A ground-state bootstrap for a spin-½ chain of period two with YYX, XZ and Z terms

Each cell n ∈ ℤ has two spins ½, with Pauli matrices (Xₙ, Yₙ, Zₙ) and (X′ₙ, Y′ₙ, Z′ₙ), and

H = Σₙ [−YₙY′ₙXₙ₊₁ + XₙZ′ₙ + 0.5 Zₙ].

Without a trial state, bound ⟨Zₙ⟩ and the energy per cell, e, in every translation-invariant ground state.

Bounds are rounded outwards (lower ones down, upper ones up). Widths and percentages come from the printed bounds.

A ground state is stationary and no local operator A can lower its energy, so ⟨[H, A]⟩ = 0 and ⟨A†[H, A]⟩ ≥ 0. For example,

[H, Xₙ] = 2i(0.5Yₙ + ZₙY′ₙXₙ₊₁),
[H, Zₙ] = 2i(−YₙZ′ₙ + Yₙ₋₁Y′ₙ₋₁Yₙ − XₙY′ₙXₙ₊₁),
[H, X′ₙ] = 2i(XₙY′ₙ + YₙZ′ₙXₙ₊₁),
[H, Z′ₙ] = 2i(−YₙX′ₙXₙ₊₁).

A semidefinite program over locally translation-invariant density matrices on four spins (ordered 1, 1′, 2, …) gives only ⟨Zₙ⟩ ≥ −1. Each line adds one equation, or the real part of one inequality, rescaled and with its strings translated to the origin. It was picked for its gain and brevity, from up to 12 violated ones tried at that step. Its value at the previous optimum and the program's new bound follow. Any last steps that gained almost nothing are left out.
- A = Y′₁ + iX₁X′₁: ⟨Z₁ + 4X₁Z′₁⟩ ≤ −4 (was −1.00), and now ⟨Zₙ⟩ ≥ −0.471.

Starting afresh from ⟨Zₙ⟩ ≤ 1:
- A = 2X₁Z′₁ − iY₁Z′₁: ⟨5Z₁ + 2X₁Z′₁ − 4Y₁Y′₁X₂⟩ ≤ −4 (was 5.00), and now ⟨Zₙ⟩ ≤ 0.310.
- A = X₁Z′₁: ⟨Z₁⟩ ≤ 0 (was 0.31), and now ⟨Zₙ⟩ ≤ 0.001.

Starting afresh from e ≤ 2.042:
- A = Z₁ − 2X₁Z′₁ + 2iY₁Z′₁: ⟨3Z₁ + 3X₁Z′₁ − X′₁X₂ − 5Y₁Y′₁X₂ − 2Z₁X′₁X₂ − 2Y₁Y′₁Z′₂ − Y₁Y′₁Z₂Z′₂⟩ ≤ −4 (was 12.59), and now e ≤ 0.383.
- A = Y′₁ + iX₁X′₁: ⟨Z₁ + 4X₁Z′₁⟩ ≤ −4 (was 3.91), and now e ≤ −1.078.
- A = X₁X′₁ − 2iY₁X′₁ − iZ₁Y′₁: ⟨7Z₁ + X₁Z′₁ + 2X′₁X₂ − 20Y₁Y′₁X₂ + 8Z₁X′₁X₂ + 8Y₁Y′₁Z′₂ + 2Y₁Y′₁Z₂Z′₂⟩ ≤ −4 (was −2.84), and now e ≤ −1.098.

The state may be averaged over complex conjugation and over the Pauli strings that commute with H, which settles many equations. With the remaining ones that fit the window (for single strings A within it), and the inequalities of all A on k adjacent spins, the bounds are as follows. Widths are those of e, relative to the estimate |e| ≈ 1.69665 from the trial state below.

spins | k | equations | ⟨Zₙ⟩ | e | width / |e| | time
3 | 1 | 0 | −1 to 0.710 | −2.042 to −0.499 | 91% | 0.07 s
4 | 2 | 3 | −0.448 to −0.168 | −2.042 to −1.118 | 54% | 0.1 s
5 | 3 | 10 | −0.279 to −0.208 | −1.760 to −1.636 | 7.3% | 0.3 s
6 | 3 | 29 | −0.278 to −0.208 | −1.760 to −1.638 | 7.2% | 0.7 s
7 | 4 | 72 | −0.253 to −0.208 | −1.760 to −1.665 | 5.6% | 12 s

A matrix-product state of bond dimension 32 has ⟨Zₙ⟩ = −0.2383 and proves e ≤ −1.69665. On seven spins:

conditions | ⟨Zₙ⟩
equations only | −0.747 to 0.747
equations, k = 1 | −0.747 to 0.320
equations, k = 2 | −0.312 to −0.207
equations, k = 3 | −0.266 to −0.208
equations, k = 4 | −0.253 to −0.208
e ≤ −1.69665 only | −0.438 to 0.020
equations, k = 4, e ≤ −1.69665 | −0.246 to −0.208

The interval from commutators, of width 0.045, is 10 times narrower than the one from the trial energy, of width 0.458. On seven spins positivity alone gives e ≥ −1.760, and commutators add nothing to these digits. Without a trial state, the best bounds are −0.253 ≤ ⟨Zₙ⟩ ≤ −0.208 and −1.760 ≤ e ≤ −1.665. They come from the first table's row for seven spins. The programs' certificates are not printed.